LiH³⁺ at a bond length of 5, lowest π state: bounding the mean inverse distance from the nucleus of charge 3 from both sides by a moment bootstrap

An electron moves around two fixed nuclei on the z axis: A, of charge 3, at z = −2.5, and B, of charge 1, at z = 2.5. Its distances are a from A and b from B. E is the lowest level with angular momentum 1 about the z axis. In atomic units, without the constant Coulomb energy between A and B,
  H = −∇²/2 + V, with V = −3/a − 1/b.
Take it as known from a trial state that E ≤ −1.32104. The trial state's other means are not bounds, however. The task is to bound the mean inverse distance from the nucleus of charge 3 in the exact state, without a basis set.

The configurations are |a − b| ≤ 5 ≤ a + b. Let c = (a² + b² − 25)/(2ab), the cosine of the angle between the directions to A and B. The lowest state is unique and has no nodes beyond those that its symmetry forces, so it is χ times a function of a and b, where χ = x + iy. As ∇²χ = 0, ∇²(χf) = χΔf, where Δf = ∇²f + 2∇χ·∇f/χ. Then
  |∇a|² = 1, |∇b|² = 1, ∇a·∇b = c, Δa = 4/a, Δb = 4/b.
The quantity to bound is the mean of O = 1/a. In the trial state, which comes from a large variational calculation, this mean is about 0.752 (computed).

Let ψ be the lowest state, ⟨X⟩ the mean of X with weight |ψ|², and g = ∇ ln(ψ/χ). For any function f, ⟨f(H − E)⟩ = 0, which after integrating by parts reads
  ⟨f|g|²/2 + f(V − E) − Δf/4⟩ = 0.
For any vector field Y, integrating by parts gives
  ⟨Y·g + div Y/2⟩ = 0,
where div includes the weight |χ|², so that div(h∇v) = ∇h·∇v + hΔv. Here Y and ∇f must stay bounded near the charges, have no jumps, and grow at most like a power, so that no boundary term is left. The bootstrap keeps a few of these identities, forgets that they come from a wave function, and allows any probability distribution of the configuration and of g that satisfies them. The bound is the most extreme mean of any allowed distribution. An identity that this distribution already satisfies can't improve it alone. One that it violates may not either, if other distributions tie with it. To prove a bound, add the identities with multipliers, so that f and Y become sums. Completing the square in g gives
  ⟨f(V − E) − Δf/4 + div Y/2 − |Y|²/(2f)⟩ ≤ 0, provided that f ≥ 0.
As f ≥ 0, this stays true with E raised to −1.32104. Call the function in these brackets U. Then if O + U ≥ C everywhere, ⟨O⟩ ≥ C, and if O − U ≤ C everywhere, ⟨O⟩ ≤ C. “Proved” means that this was verified rigorously for all configurations by Bernstein subdivision. Proved bounds are rounded outwards. Limits are for ε → 0⁺, and a vanishing probability can still add to a mean that is large there. The distributions are rounded, so they meet even the kept identities only to within about 3% of their terms.

Each round scans a list of 28 simple identities for single additions, taking each f with its matching Y. It also looks for groups, by adding all the identities up to some degree and, if they gain, dropping the least useful in turn. It sets aside additions that gain too little, are numerically doubtful, or would bring more than 6 new identities or 14 in all. Of the rest it keeps the one with the largest estimate of ln(old gap/new gap)/(n + 1), even if another has a better bound. Here n is the number of identities added, and the gap is to the trial state's mean of O. Any other additions shown are picked afterwards, and only if their bounds are worse and don't nearly tie. The tests on the distributions also come afterwards, and play no part in the choice.

First the lower bound. Start with (1), (2) and (3):
  (1) f = 1: ⟨|g|²⟩/2 − 3⟨1/a⟩ − ⟨1/b⟩ − E = 0.
  (2) Y = ∇a: ⟨∇a·g⟩ + 2⟨1/a⟩ = 0.
  (3) Y = ∇b: ⟨∇b·g⟩ + 2⟨1/b⟩ = 0.
With f = 0.4 and Y = 0.1∇a + 0.2∇b, ⟨O⟩ ≥ 0.41 is proved.

Round 1. Some of the candidate identities:
  (4) f = a: ⟨a|g|²⟩/2 − ⟨1/a⟩ − 3 − ⟨a/b⟩ − E⟨a⟩ = 0.
  (5) Y = a∇a: ⟨a∇a·g⟩ + 5/2 = 0.
  (6) Y = a∇b: ⟨a∇b·g⟩ + 2⟨a/b⟩ + ⟨c⟩/2 = 0.
  (7) f = b: ⟨b|g|²⟩/2 − ⟨1/b⟩ − 1 − 3⟨b/a⟩ − E⟨b⟩ = 0.
  (8) Y = b∇a: ⟨b∇a·g⟩ + 2⟨b/a⟩ + ⟨c⟩/2 = 0.
  (9) f = b²: ⟨b²|g|²⟩/2 − 5/2 − 3⟨b²/a⟩ − ⟨b⟩ − E⟨b²⟩ = 0.
  (10) Y = b²∇a: ⟨b²∇a·g⟩ + 2⟨b²/a⟩ + ⟨bc⟩ = 0.
  (11) Y = b²∇b: ⟨b²∇b·g⟩ + 3⟨b⟩ = 0.
  (12) Y = b∇b: ⟨b∇b·g⟩ + 5/2 = 0.
Adding identities to those kept so far would give (computed):
  (4), (5) and (6): ⟨O⟩ ≥ 0.56
  (9), (10) and (11): ⟨O⟩ ≥ 0.55
  (4), (7), (8) and (12): ⟨O⟩ ≥ 0.68
Keep (4), (7), (8) and (12). Leaving one of them out would give, for example (computed):
  (4), (7) and (8) alone: ⟨O⟩ ≥ 0.49
  (7), (8) and (12) alone: ⟨O⟩ ≥ 0.59
With f = 0.96 + 0.02a + 0.55b and Y = (0.09 + b)∇a + (0.98 − 0.09b)∇b, ⟨O⟩ ≥ 0.673 is proved.
The allowed distribution with the smallest ⟨O⟩ is about this one (computed), which no wave function has:
  probability 0.874 at a = 1.76, b = 5.3 (on the side of A), with g = −1.38∇a − 0.13∇b
  probability 0.059 at a = 0.35, b = 4.65 (between A and B, on the side of A), with g = −1.34∇a − 0.16∇b
  probability 0.037 at a = 6.6, b = 1.6 (on the axis, on the side of B), with g = −0.857∇a − 0.424∇b
  probability 0.03 at a = 4.4, b = 0.6 (between A and B, on the side of B), with g = −0.501∇a − 0.672∇b

Round 2. Some of the candidate identities, tested on this distribution with E = −1.32104:
  (13) f = a²: ⟨a²|g|²⟩/2 − 5/2 − ⟨a²/b⟩ − 3⟨a⟩ − E⟨a²⟩ = 0.
    Here the left side is 4.10 − 2.50 − 2.49 − 5.81 + 6.48 ≈ −0.22.
  (14) Y = a²∇a: ⟨a²∇a·g⟩ + 3⟨a⟩ = 0.
    Here the left side is −5.83 + 5.81 ≈ −0.02.
  (15) Y = a²∇b: ⟨a²∇b·g⟩ + 2⟨a²/b⟩ + ⟨ac⟩ = 0.
    Here the left side is −3.75 + 4.98 + 0.60 ≈ 1.83.
  (6) as above.
    Here the left side is −1.22 + 1.33 + 0.12 ≈ 0.23.
Adding identities to those kept so far would give (computed):
  (13), (14) and (15): ⟨O⟩ ≥ 0.704
  (6): ⟨O⟩ ≥ 0.680
Keep (13), (14) and (15). Leaving one of them out would give, for example (computed):
  (13) and (14) alone: no gain (meaning under about 1% of what is left to gain)
  (13) and (15) alone: ⟨O⟩ ≥ 0.703
With f = 1.687 − 0.023a + 0.624b + 0.013a² and Y = (1.7 + b − 0.01a²)∇a + (0.56 − 0.008b + 0.03a²)∇b, ⟨O⟩ ≥ 0.701 is proved.
The allowed distribution with the smallest ⟨O⟩ is about this one (computed), which no wave function has:
  probability 0.902 at a = 1.64, b = 5.25 (on the side of A), with g = −1.4∇a − 0.12∇b
  probability 0.075 at a = 1.9, b = 3.1 (between A and B, on the side of A), with g = −1.31∇a − 0.18∇b
  probability 0.009 at a = 8, b = 13 (on the axis, on the side of A), with g = −1.35∇a − 0.23∇b
  probability 0.008 at a = 7, b = 2 (on the axis, on the side of B), with g = −0.941∇a − 0.59∇b
  probability 0.006 at a = 4.5, b = 0.5 (between A and B, on the side of B), with g = −0.925∇a − 0.539∇b
  probability 0.11ε at a = ε, b = 5 + ε (at A), with g = −1.39∇a − 0.11∇b

Round 3. Some of the candidate identities, tested on this distribution with E = −1.32104:
  (16) f = a²b: ⟨a²b|g|²⟩/2 − ⟨a²/b⟩ − 5⟨b⟩/2 − ⟨a²⟩ − 3⟨ab⟩ − ⟨ac⟩ − E⟨a²b⟩ = 0.
    Here the left side is 24.0 − 1.0 − 12.8 − 3.8 − 27.8 − 0.4 + 28.9 ≈ 7.1.
  (17) Y = a²b∇a: ⟨a²b∇a·g⟩ + 3⟨ab⟩ + ⟨a²c⟩/2 = 0.
    Here the left side is −32.3 + 27.8 + 0.7 ≈ −3.8.
  (18) Y = a²b∇b: ⟨a²b∇b·g⟩ + 5⟨a²⟩/2 + ⟨abc⟩ = 0.
    Here the left side is −19.0 + 9.5 + 3.0 ≈ −6.5.
  (11) as above.
    Here the left side is −15.2 + 15.3 ≈ 0.1.
  (19) f = ab²: ⟨ab²|g|²⟩/2 − 5⟨a⟩/2 − ⟨b²/a⟩ − ⟨ab⟩ − 3⟨b²⟩ − ⟨bc⟩ − E⟨ab²⟩ = 0.
    Here the left side is 58.7 − 4.4 − 18.5 − 9.3 − 81.4 − 1.3 + 72.1 ≈ 15.9.
  (20) Y = ab²∇a: ⟨ab²∇a·g⟩ + 5⟨b²⟩/2 + ⟨abc⟩ = 0.
    Here the left side is −79.7 + 67.8 + 3.0 ≈ −8.9.
  (21) Y = ab²∇b: ⟨ab²∇b·g⟩ + 3⟨ab⟩ + ⟨b²c⟩/2 = 0.
    Here the left side is −40.3 + 27.8 + 4.2 ≈ −8.3.
  (22) f = ab: ⟨ab|g|²⟩/2 − ⟨a/b⟩ − ⟨b/a⟩ − ⟨a⟩ − 3⟨b⟩ − ⟨c⟩/2 − E⟨ab⟩ = 0.
    Here the left side is 9.6 − 0.4 − 3.6 − 1.8 − 15.3 − 0.1 + 12.2 ≈ 0.6.
  (23) Y = ab∇a: ⟨ab∇a·g⟩ + 5⟨b⟩/2 + ⟨ac⟩/2 = 0.
    Here the left side is −13.3 + 12.8 + 0.2 ≈ −0.3.
  (24) Y = ab∇b: ⟨ab∇b·g⟩ + 5⟨a⟩/2 + ⟨bc⟩/2 = 0.
    Here the left side is −5.39 + 4.44 + 0.67 ≈ −0.28.
Adding identities to those kept so far would give (computed):
  (16), (17) and (18): ⟨O⟩ ≥ 0.732
  (11): no gain
  (19), (20) and (21): ⟨O⟩ ≥ 0.723
  (22), (23) and (24): ⟨O⟩ ≥ 0.724
Keep (16), (17) and (18). Leaving one of them out would give, for example (computed):
  (16) and (17) alone: ⟨O⟩ ≥ 0.710
  (16) and (18) alone: ⟨O⟩ ≥ 0.705
With f = 5.391 − 0.117a − 0.05b + 0.005a² + 0.0388a²b and Y = (6.66 + 0.1b − 0.11a² + 0.08a²b)∇a + (0.293 − 0.013b + 0.11a² − 0.017a²b)∇b, ⟨O⟩ ≥ 0.7317 is proved.

Round 4. Adding identities to those kept so far would give (computed):
  (5): ⟨O⟩ ≥ 0.7417
  (6): ⟨O⟩ ≥ 0.7335
Keep (5). With f = 0.2396 + 1.195a − 0.02b − 0.1384a² + 0.0102a²b and Y = (0.11 + 1.7a + 0.04b − 0.26a² + 0.024a²b)∇a + (0.071 − 0.0015b + 0.06a² − 0.009a²b)∇b, ⟨O⟩ ≥ 0.7413 is proved.

Now the upper bound. Start with (1), (2) and (3).
With f = 0.4 and Y = 1.1∇a + 0.2∇b, ⟨O⟩ ≤ 1.59 is proved.
The allowed distribution with the largest ⟨O⟩ is about this one (computed), which no wave function has:
  probability 1 at a = 2, b = 7 (on the axis, on the side of A), with g = −2.75∇a − 0.5∇b
  probability 1.4ε at a = 5 + ε, b = ε (at B), with g = −2.75∇a − 0.5∇b
  probability 1.1ε at a = ε, b = 5 + ε (at A), with g = −2.75∇a − 0.5∇b

Round 1. Some of the candidate identities, tested on this distribution with E = −1.32104:
  (4) as above.
    Here the left side is 10.6 − 1.6 − 3.0 − 7.3 + 2.6 ≈ 1.3.
  (5) as above.
    Here the left side is −6.50 + 2.50 ≈ −4.00.
  (6) as above.
    Here the left side is −6.5 + 14.6 + 0.5 ≈ 8.6.
  (7) as above.
    Here the left side is 37.0 − 1.5 − 1.0 − 27.0 + 9.2 ≈ 16.7.
  (8) as above.
    Here the left side is −22.8 + 18.0 + 0.5 ≈ −4.3.
  (12) as above.
    Here the left side is −22.8 + 2.5 ≈ −20.3.
  (19) as above.
    Here the left side is 518 − 5 − 52 − 14 − 147 − 7 + 129 ≈ 422.
  (20) as above.
    Here the left side is −319 + 123 + 14 ≈ −182.
  (21) as above.
    Here the left side is −319 + 42 + 25 ≈ −252.
  (9) as above.
    Here the left side is 259 − 3 − 156 − 7 + 65 ≈ 158.
  (10) as above.
    Here the left side is −159 + 104 + 7 ≈ −48.
  (11) as above.
    Here the left side is −159 + 21 ≈ −138.
Adding identities to those kept so far would give (computed):
  (4), (5) and (6): ⟨O⟩ ≤ 0.96
  (7), (8) and (12): ⟨O⟩ ≤ 0.91
  (19), (20) and (21): no gain
  (5), (7) and (8): ⟨O⟩ ≤ 0.81
  (9), (10) and (11): ⟨O⟩ ≤ 1.00
Keep (5), (7) and (8). Leaving one of them out would give, for example (computed):
  (7) and (8) alone: ⟨O⟩ ≤ 1.04
  (5) and (7) alone: ⟨O⟩ ≤ 1.53
With f = 0.0659 + 0.912b and Y = (−0.06 − 0.018a + 1.5b)∇a + 0.62∇b, ⟨O⟩ ≤ 0.814 is proved.
The allowed distribution with the largest ⟨O⟩ is about this one (computed), which no wave function has:
  probability 0.895 at a = 1.2, b = 5.07 (on the side of A), with g = −1.6∇a − 0.13∇b
  probability 0.062 at a = 1.08, b = 5 (on the side of A), with g = −1.6∇a − 0.13∇b
  probability 0.034 at a = 6.7, b = 1.7 (on the axis, on the side of B), with g = −1.47∇a − 0.38∇b
  probability 0.006 at a = 4.7, b = 0.3 (between A and B, on the side of B), with g = −0.9∇a − 1.83∇b
  probability 0.003 at a = 55, b = 60 (on the axis, on the side of A), with g = −1.62∇a − 0.011∇b

Round 2. Some of the candidate identities, tested on this distribution with E = −1.32104:
  (13) as above.
    Here the left side is 16.5 − 2.5 − 1.8 − 4.7 + 16.0 ≈ 23.5.
  (14) as above.
    Here the left side is −19.7 + 4.7 ≈ −15.0.
  (15) as above.
    Here the left side is −18.3 + 3.5 + 0.6 ≈ −14.2.
  (4) as above.
    Here the left side is 2.13 − 0.81 − 3.00 − 0.46 + 2.06 ≈ −0.08.
  (6) as above.
    Here the left side is −1.18 + 0.91 + 0.10 ≈ −0.17.
Adding identities to those kept so far would give (computed):
  (13), (14) and (15): ⟨O⟩ ≤ 0.808
  (4): ⟨O⟩ ≤ 0.794
  (6): no gain
Keep (4). With f = 1.503 − 0.3a + 0.615b and Y = (2.25 − 0.489a + b)∇a + 0.45∇b, ⟨O⟩ ≤ 0.796 is proved.
The allowed distribution with the largest ⟨O⟩ is about this one (computed), which no wave function has:
  probability 0.396 at a = 0.97, b = 5.73 (on the side of A), with g = −1.58∇a − 0.095∇b
  probability 0.4 at a = 1.43, b = 4.78 (on the side of A), with g = −1.58∇a − 0.11∇b
  probability 0.12 at a = 1.66, b = 4.35 (on the side of A), with g = −1.57∇a − 0.12∇b
  probability 0.084 at a = 2.5, b = 2.5 (between A and B, in the midplane), with g = −1.54∇a − 0.2∇b
  probability 0.23ε at a = 1/ε + 5, b = 1/ε (far away, on the axis, on the side of B), with g = −1.62∇a

Round 3. Some of the candidate identities, tested on this distribution with E = −1.32104:
  (12) as above.
    Here the left side is −3.20 + 2.50 ≈ −0.70.
  (13) as above.
    Here the left side tends to +∞.
  (15) as above.
    Here the left side tends to −∞.
  (6) as above.
    Here the left side is −0.615 + 0.633 + 0.099 ≈ 0.117.
  (14) as above.
    Here the left side tends to −∞.
Adding identities to those kept so far would give (computed):
  (12): ⟨O⟩ ≤ 0.789
  (6): ⟨O⟩ ≤ 0.793
  (13), (14) and (15): ⟨O⟩ ≤ 0.769
Keep (13), (14) and (15). Leaving one of them out would give, for example (computed):
  (13) and (15) alone: ⟨O⟩ ≤ 0.779
With f = 2.8276 − 1.27a + 0.313b + 0.141a² and Y = (3.96 − 1.766a + 0.5b + 0.2a²)∇a + (0.264 + 0.001a²)∇b, ⟨O⟩ ≤ 0.77 is proved.
The allowed distribution with the largest ⟨O⟩ is about this one (computed), which no wave function has:
  probability 0.423 at a = 2.03, b = 6.51 (on the side of A), with g = −1.55∇a − 0.093∇b
  probability 0.36 at a = 1.55, b = 3.45 (between A and B, on the side of A), with g = −1.51∇a − 0.12∇b
  probability 0.21 at a = 0.63, b = 5.63 (on the axis, on the side of A), with g = −1.49∇a − 0.069∇b
  probability 0.007 at a = 5.9, b = 0.9 (on the axis, on the side of B), with g = −1.82∇a − 0.57∇b

Round 4. Some of the candidate identities, tested on this distribution with E = −1.32104:
  (16) as above.
    Here the left side is 19.1 − 0.8 − 13.0 − 2.9 − 24.9 − 0.3 + 19.8 ≈ −3.0.
  (17) as above.
    Here the left side is −23.9 + 24.9 + 0.4 ≈ 1.4.
  (18) as above.
    Here the left side is −12.5 + 7.3 + 3.4 ≈ −1.8.
  (24) as above.
    Here the left side is −6.14 + 3.98 + 1.09 ≈ −1.07.
  (6) as above.
    Here the left side is −0.692 + 0.726 + 0.101 ≈ 0.135.
  (12) as above.
    Here the left side is −3.86 + 2.50 ≈ −1.36.
Adding identities to those kept so far would give (computed):
  (16), (17) and (18): ⟨O⟩ ≤ 0.7634
  (24): ⟨O⟩ ≤ 0.7599
  (6): ⟨O⟩ ≤ 0.7614
  (6) and (12): ⟨O⟩ ≤ 0.7554
  (12): ⟨O⟩ ≤ 0.7593
Keep (6) and (12). With f = 4.9836 − 1.25a + 0.159b + 0.0714a² and Y = (7.348 − 1.811a + 0.24b + 0.1a²)∇a + (0.191 + 0.1a − 0.011b − 0.014a²)∇b, ⟨O⟩ ≤ 0.7556 is proved.

Together, 0.7413 ≤ ⟨O⟩ ≤ 0.7556.